The second Pᵉ level of three bosons on a centre of charge 18, by projecting the repulsion

Three identical spinless bosons of unit mass and charge −1 move around a fixed charge Z = 18. In the continuum and in atomic units, H = Σᵢ(pᵢ²/2 − 18/rᵢ) + Σᵢ<ⱼ 1/rᵢⱼ. The sector Pᵉ has L = 1 and even parity, with multiplets at E₁ ≤ E₂ ≤ …. Enclose E₂.

Bounds and ranges are rounded outwards (lower ends down, upper ends up), with the blocks' levels rounded down. The shares kept and each step's gap come from the printed numbers.

Without repulsion the orbitals lie at −162/n², and Pᵉ begins with 1s2p3p at −220.5; 1s2p4p at −212.625; 1s2p5p at −208.98. So E₂ ≥ −212.625. As Z → ∞ the second level becomes 1s2p4p. The hydrogenic Slater integrals of 1s2p4p, in units of Z, are F⁰ = 59/243, G¹ = 112/2187 for 1s2p; F⁰ = 120149/1953125, G¹ = 270144/48828125 for 1s4p; F⁰ = 1457/26244, F² = 65/6561, G⁰ = 560/177147, G² = 2128/531441 for 2p4p.

For a projector P on pair functions, Cauchy–Schwarz gives 1/r₁₂ ≥ P(P r₁₂ P)⁻¹P (Bazley). With a single function this replaces ⟨1/r₁₂⟩ by 1/⟨r₁₂⟩. At Z = 18 the three pairs of 1s2p4p Pᵉ are:
pair | number | ⟨1/r₁₂⟩ | ⟨r₁₂⟩ | share kept
1s2p P° | 1 | F⁰ + G¹/3 = 4.678 | 0.2838 | 75%
1s4p P° | 1 | F⁰ + G¹/3 = 1.140 | 1.281 | 68%
2p4p Pᵉ | 1 | F⁰ − F²/5 − G⁰ + G²/5 = 0.9212 | 1.317 | 82%
Summed over pairs, that keeps 5.06 of a repulsion of 6.74.

Let P cover all pairs from 1s, 2p–4p, so that a boson outside this set feels no repulsion. Lower all omitted orbitals of each l to the first of them, written for instance ≥5p (Fox). This comparison Hamiltonian splits into blocks. The inner block, with all three in the set, has three states, starting at −213.825 and −207.226. The others have infinitely degenerate levels. Here are the lowest few, one for each symmetry of the core, which is named by its largest component:
1s2p P° + ≥5p: −198.758 − 162/25 ≥ −205.238
1s + ≥3d, ≥3d: −162.000 − 162/9 − 162/9 ≥ −198.000
No such block undercuts −207.226, so E₂ ≥ −207.226.

Next we add hydrogenic shells or compact orbitals r^(l+j) exp(−14.4r), j = 0, 1, …, whose one-boson levels are also replaced by lower bounds. Compact (1,1) means one s and one p in all. At each step E₂ lies above the lesser of the two block columns, and below full CI in the same orbitals, all verified in interval arithmetic. Gaps are relative to 6.484, the best CI energy's rise above −212.625, and times leave out the integrals and the other moves.
step | added | states | inner block's second level | lowest other block | CI | gap | seconds | other moves tried, and their gaps
1 | 1s, 2p–4p | 3 | −207.226 | P° + ≥5p at −205.238 | −205.815 | 22% | 0.08 | –
2 | compact (1,1) | 12 | −206.693 | P° + ≥5p at −204.794 | −205.916 | 12% | 0.03 | 5p: 18%
3 | compact (2,2,1) | 55 | −206.444 | P° + ≥5p at −204.622 | −205.990 | 7.0% | 0.02 | 5p: 8.5%
4 | 5p | 81 | −206.387 | P° + ≥6p at −202.641 | −206.104 | 4.4% | 0.02 | compact (3,3,2,1): 4.6%; 3d: 6.9%
5 | compact (3,3,2,1) | 218 | −206.301 | P° + ≥6p at −202.593 | −206.121 | 2.8% | 0.07 | 6p: 3.9%; 3d: 4.2%
6 | compact (5,4,3,2) | 504 | −206.256 | P° + ≥6p at −202.564 | −206.131 | 1.9% | 0.09 | 6p: 2.5%; 3d: 2.7%
7 | compact (7,6,5,4,3) | 2022 | −206.213 | P° + ≥6p at −202.534 | −206.140 | 1.1% | 0.2 | 6p: 1.8%; 3d: 1.9%
8 | 3d | 2349 | −206.209 | P° + ≥6p at −202.533 | −206.140 | 1.1% | 0.2 | 6p: 1.1%
9 | 6p | 2627 | −206.208 | P° + ≥7p at −201.340 | −206.141 | 1.0% | 0.4 | 4d: 1.0%
Thus −206.208 ≤ E₂ ≤ −206.141, from step 9.

These diagnostics are uncertified, and use unrounded values. The last CI state's repulsion of 6.23 comes mainly from the pair symmetries below. The fourth column is the share that the projection misses in each step's own CI state. The last is how far the second inner level, whichever state that then is, falls if this symmetry's repulsion is dropped.
symmetry | pairs | repulsion | missed at steps 1–9 | fall
P° | 2.00 | 5.39 | 22%, 6.8%, 3.9%, 3.6%, 2.4%, 1.8%, 1.2%, 1.1%, 1.1% | 5.51
Pᵉ | 1.00 | 0.836 | 16%, 7.5%, 4.1%, 2.3%, 1.2%, 0.78%, 0.62%, 0.19%, 0.19% | 0.851
In all 0.063 is missed, 97% of it in P° pairs, against a last gap of 0.067. Traces aside, the CI state (in brackets, the inner block's) has 1.000 (1.000) s and 2.000 (2.000) p bosons, and in unscreened orbitals it includes 93.6% (93.7%) 1s2p4p, 3.8% (3.7%) 1s2p5p, 1.3% (1.3%) 1s2p3p and 0.41% (0.39%) 1s2p6p.

A core with L = 0 and even parity can't couple with a free boson to Pᵉ. The Pᵉ continuum starts at the lowest P° level of two bosons, which a separate calculation puts in [−197.979, −197.977]. So E₂ is bound by 8.162 to 8.231. Step 9's other eigenvalues put E₁ in [−212.712, −212.640]. With the inner block's next level in place of its second, the lower bound on E₃ first clears −206.141 at step 1, with −205.238, and reaches −203.244 at step 9, which proves E₃ − E₂ ≥ 2.897.

Beyond first order, Δ = E₂ + (21/32)Z² − 0.37441Z lies in [−0.323, −0.255]. Projection and CI at other charges give:
Z = 6 (1s, 2p–6p, 3d–4d + 25 compact): E₂ in [−21.646, −21.632], Δ in [−0.268, −0.253]
Z = 10 (1s, 2p–6p, 3d–4d + 25 compact): E₂ in [−62.166, −62.136], Δ in [−0.286, −0.255]